The one-dimensional exponential model of [Li–Li–H]³⁺

Four electrons on a continuous line repel by w(r) = exp(−r/3), in atomic units. Fixed nuclei of charges 3, 3 and 1 at x = −2, 0 and 2 attract each with v(x) = −3 exp(−|x + 2|/3) − 3 exp(−|x|/3) − exp(−|x − 2|/3). E is the lowest singlet, and E′ the lowest triplet. Nuclear repulsion is not included.

Bounds, including those on v, orbital energies and Onsager's cost, are rounded outwards (lower ones down, upper ones up). Gaps and the percentage recovered come from the printed numbers.

Cutting the line at ±9 with Neumann conditions can only lower E, and v ≥ −0.466 outside. With one, two, three or four electrons out there, their repulsion dropped and the rest bounded as below, the energy is at least −10.981 − 0.466 = −11.447, −8.291 − 2 × 0.466 = −9.223, −4.507 − 3 × 0.466 = −5.905 or −4 × 0.466 = −1.864. So a lower bound for |x| < 9 holds on the whole line, up to −11.447.

At the nuclei, v(−2) = −3 − 3 exp(−2/3) − exp(−4/3) = −4.804, v(0) = −3 exp(−2/3) − 3 − exp(−2/3) = −5.054 and v(2) = −3 exp(−4/3) − 3 exp(−2/3) − 1 = −3.331. Inside the cuts, orbitals 1 to 4 have energies of at least −4.507, −3.847, −3.098, −2.521. Dropping w gives E ≥ −2 × 4.507 − 2 × 3.847 = −16.708.

Onsager: w is positive definite, so the four electrons with countercharges 1.6, 1.6 and 0.6 at −2, 0 and 2 have energy ≥ 0, self-terms included. In place of their repulsion, v becomes −1.4 exp(−|x + 2|/3) − 1.4 exp(−|x|/3) − 0.4 exp(−|x − 2|/3), at a cost of ½(4 + 1.6² + 1.6² + 0.6²)w(0) + 3.52w(2) + 0.96w(4) ≤ 6.801. The new levels inside the cuts give E ≥ −2 × 2.001 − 2 × 1.536 − 6.801 = −13.875, recovering 78% of w's effect (about 3.61).

A preliminary trial state gives E ≤ −13.09. Bazley's inequality w ≥ P[P(w + c)⁻¹P]⁻¹P − c holds for any projection P and shift c > 0. If P keeps the orbital products with energy under the cutoff −13.09 + 6c, all others stay at or above −13.09, and a finite matrix gives the bound. Projected singly, the pairs in the orbitals (1,1,2,2), even or odd under exchange, would trade means for harmonic means:
pair | number | ⟨w⟩ | 1/⟨1/(w + 0.2)⟩ − 0.2
(1,1) even | 1 | 0.742 | 0.709
(1,2) odd | 3 | 0.652 − 0.106 ≈ 0.546 | 0.520
(1,2) even | 1 | 0.652 + 0.106 ≈ 0.758 | 0.727
(2,2) even | 1 | 0.627 | 0.560
First order is about −16.708 + 0.742 + 3 × 0.546 + 0.758 + 0.627 ≈ −12.943. The cutoff −11.89 keeps 87 singlets and gives −13.098. The best trial state's main configurations in the first eight orbitals have these uncertified weights.
orbitals | energy | in that matrix's lowest state | in the best trial state
(1,1,2,2) | −2 × 4.507 − 2 × 3.847 = −16.708 | 0.8738 | 0.8724
(1,1,2,4) | −2 × 4.507 − 3.847 − 2.521 = −15.382 | 0.0625 | 0.0632
(1,2,2,3) | −4.507 − 2 × 3.847 − 3.098 = −15.299 | 0.0480 | 0.0481
(1,1,2,3) | −2 × 4.507 − 3.847 − 3.098 = −15.959 | 0.0081 | 0.0082
(1,1,3,3) | −2 × 4.507 − 2 × 3.098 = −15.210 | 0.0058 | 0.0059
(1,2,3,4) | −4.507 − 3.847 − 3.098 − 2.521 = −13.973 | 0.0005 | 0.0005
(1,1,4,4) | −2 × 4.507 − 2 × 2.521 = −14.056 | 0.0002 | 0.0002
all others | – | 0.0011 | 0.0015

Rayleigh–Ritz with walls at ±9 gives upper bounds, and gaps are relative to w's effect, 3.61.
c | cutoff | Neumann states | lower | upper | gap | time
0.2 | −11.89 | 87 | −13.0976 | −13.0927 | 0.14% | 0.12 s
0.5 | −10.09 | 284 | −13.0951 | −13.0930 | 0.058% | 0.23 s
1 | −7.09 | 1282 | −13.09401 | −13.09325 | 0.021% | 1.7 s
At the fixed cutoff −10.09, c = 0.025 gives −13.0967, c = 0.25 gives −13.0957, c = 0.5 gives −13.0951 and c = 0.55 gives only the omitted states' −10.09 − 6 × 0.55 = −13.39. Altogether −13.09401 ≤ E ≤ −13.09325.

The same method encloses the other state.
state | bound without w (inside the cuts) | main orbitals and weight | lower | upper | minus E
lowest triplet | −15.959 | (1,1,2,3), 84% | −12.6244 | −12.6233 | [0.46885, 0.47071]

Moving the three nuclei gives:
spacings | nuclear repulsion | that plus E | E′ − E
1, 1 | 12w(1) + 3w(2) = 10.1386 | [−4.5785, −4.5767] | [0.5856, 0.5889]
1.5, 1.5 | 12w(1.5) + 3w(3) = 8.3820 | [−5.5452, −5.5437] | [0.5286, 0.5314]
2, 2 | 12w(2) + 3w(4) = 6.951797 | [−6.14222, −6.14145] | [0.46885, 0.47071]
2.5, 2.5 | 12w(2.5) + 3w(5) = 5.7818 | [−6.5215, −6.5196] | [0.4372, 0.4407]
3.5, 3.5 | 12w(3.5) + 3w(7) = 4.0278 | [−6.9351, −6.9332] | [0.4496, 0.4537]
The total falls at each step outwards.